Freezing one spin at a time: a lower bound for an acyclic C₁₂H₁₄ dianion in the Hubbard model

The neutral parent is C₁₂H₁₄, with the SMILES C=CC(C=C)=CC=C(C=C)C=C. Its 12 carbons, numbered in that order, have one π orbital each, and the 11 bonds are 1–2–3–4–5, 6–7–8–9–10, 11–12, 3–6 and 8–11. The Hamiltonian is H = −t Σ hᵢⱼ + U Σ nᵢ↑nᵢ↓, where hᵢⱼ = Σσ (c†ᵢσ cⱼσ + h.c.) hops along a bond. Here t = 1 and U = 2, so energies are in units of t.

We bound E₀, the lowest energy of this finite lattice model with 14 π electrons, from below using only 12×12 matrices.

Bounds are rounded outwards (lower ones down, upper ones up), unless marked “about”. Gaps and percentages come from the printed numbers.

The Hückel levels are ±2.115, ±1.861, ±1 (three times) and ±0.254, so 14 free electrons close a shell below a gap of 0.746. Minimizing the one-body part and the interaction separately gives about −9.95. From above, the best determinant found gives −5.740 and a Lanczos vector of spin 0 over 627,264 determinants gives E₀ ≤ −6.578, a correlation energy of 0.838.

Every multiplet has a state with seven electrons of each spin. Write H = H↑ + H↓, where H↑ has the up spins' one-body terms and half of the interaction. The down electrons don't move in H↑ (a Falicov–Kimball model), so its minimum is found by freezing them on seven atoms, raising those by 1, and filling the lowest seven levels. H↓ has the same minimum. There are 792 patterns, in 148 symmetry classes, and all were bounded in interval arithmetic in 0.02 s. These are the lowest eight and the highest two. A bond is cut if just one of its ends holds a frozen electron.

frozen on | equivalent patterns | bonds cut | moving electrons there | energy ≥
{2, 3, 4, 6, 7, 9, 11} | 2 | 7 | 3.05 | −3.5734
{2, 3, 4, 6, 8, 9, 11} | 2 | 6 | 3.02 | −3.5671
{1, 2, 4, 6, 8, 9, 11} | 4 | 8 | 3.09 | −3.5304
{1, 2, 4, 6, 7, 9, 11} | 4 | 9 | 3.12 | −3.5297
{1, 2, 3, 4, 6, 9, 11} | 4 | 6 | 3.09 | −3.5202
{1, 2, 4, 7, 8, 9, 11} | 4 | 6 | 3.10 | −3.5120
{1, 2, 3, 4, 7, 9, 11} | 4 | 8 | 3.12 | −3.5033
{1, 2, 4, 5, 6, 9, 11} | 2 | 8 | 3.16 | −3.4771
{1, 2, 3, 5, 6, 7, 8} | 4 | 4 | not unique | −3.0320
{1, 2, 3, 4, 5, 6, 7} | 2 | 1 | not unique | −2.9905

With {2, 3, 4, 6, 7, 9, 11} frozen, the filled levels are −1.548, −1.131, −0.618 (twice), −0.394, 0 and 0.736, and the next is 1.618. Before rounding, the filled levels add up to the table's first energy, so E₀ ≥ 2×(−3.5734) = −7.1468. That closes 83% of the distance from −9.95 to the upper bound and leaves 68% of the correlation energy.

Nothing yet makes the frozen and the moving electrons share one density, as the two spins do at Sᶻ = 0 in any multiplet. Adding Σ wᵢ(nᵢ↑ − nᵢ↓) to H↑ and subtracting it from H↓ leaves H unchanged, and keeps the halves mirror images. A moving electron now pays wᵢ and a frozen one −wᵢ. The table gives mean densities per spin and atom for the pattern above, each rounded on its own, and tuned values of w, with w₁ = 0.

equivalent atoms | frozen | moving | trial state | w
1, 5, 10, 12 | 0 | 0.81 | 0.60 | 0
2, 4, 9, 11 | 1 | 0.35 | 0.55 | −0.08
3, 8 | 1/2 | 0.65 | 0.62 | −0.04
6, 7 | 1 | 0.53 | 0.58 | −0.04

lowest patterns now | bonds cut | filled levels' sum ≥ | Σw over the pattern | energy ≥
{1, 2, 4, 6, 8, 9, 11} | 8 | −3.7557 | −0.4 | −3.3557
{1, 2, 4, 5, 6, 9, 11} | 8 | −3.7139 | −0.36 | −3.3539
{1, 2, 4, 5, 6, 8, 10} | 8 | −3.5936 | −0.24 | −3.3536
{1, 2, 4, 6, 9, 10, 11} | 8 | −3.7133 | −0.36 | −3.3533
{1, 2, 4, 6, 7, 9, 11} | 9 | −3.7518 | −0.4 | −3.3518
{1, 2, 3, 5, 6, 8, 10} | 7 | −3.5492 | −0.2 | −3.3492

So E₀ ≥ 2×(−3.3557) = −6.7114, and the gap shrinks by 77%, to 16% of the correlation energy. For other U and electron numbers N the same steps give:

U | N | a lowest pattern at w = 0 | bonds cut | E₀ ≥ | with tuned w | E₀ ≤ (determinant)
−4 | 14 | {1, 3, 5, 6, 8, 10, 12} | 10 | −35.117 | −34.764 | −32.802
0.5 | 14 | {2, 3, 4, 6, 7, 9, 11} | 7 | −12.102 | −11.966 | −11.893
4 | 14 | {2, 3, 4, 6, 8, 9, 11} | 6 | −1.622 | −0.990 | 1.245
8 | 14 | {2, 3, 4, 6, 8, 9, 11} | 6 | 7.741 | 8.529 | 11.234
16 | 14 | {2, 3, 4, 6, 7, 8, 9} | 4 | 24.579 | 25.374 | 27.906
2 | 12 | {1, 3, 5, 7, 9, 11} | 11 | −10.030 | −10.030 | −8.597
2 | 16 | {1, 2, 3, 4, 6, 7, 8, 9} | 3 | −2.900 | −2.616 | −1.560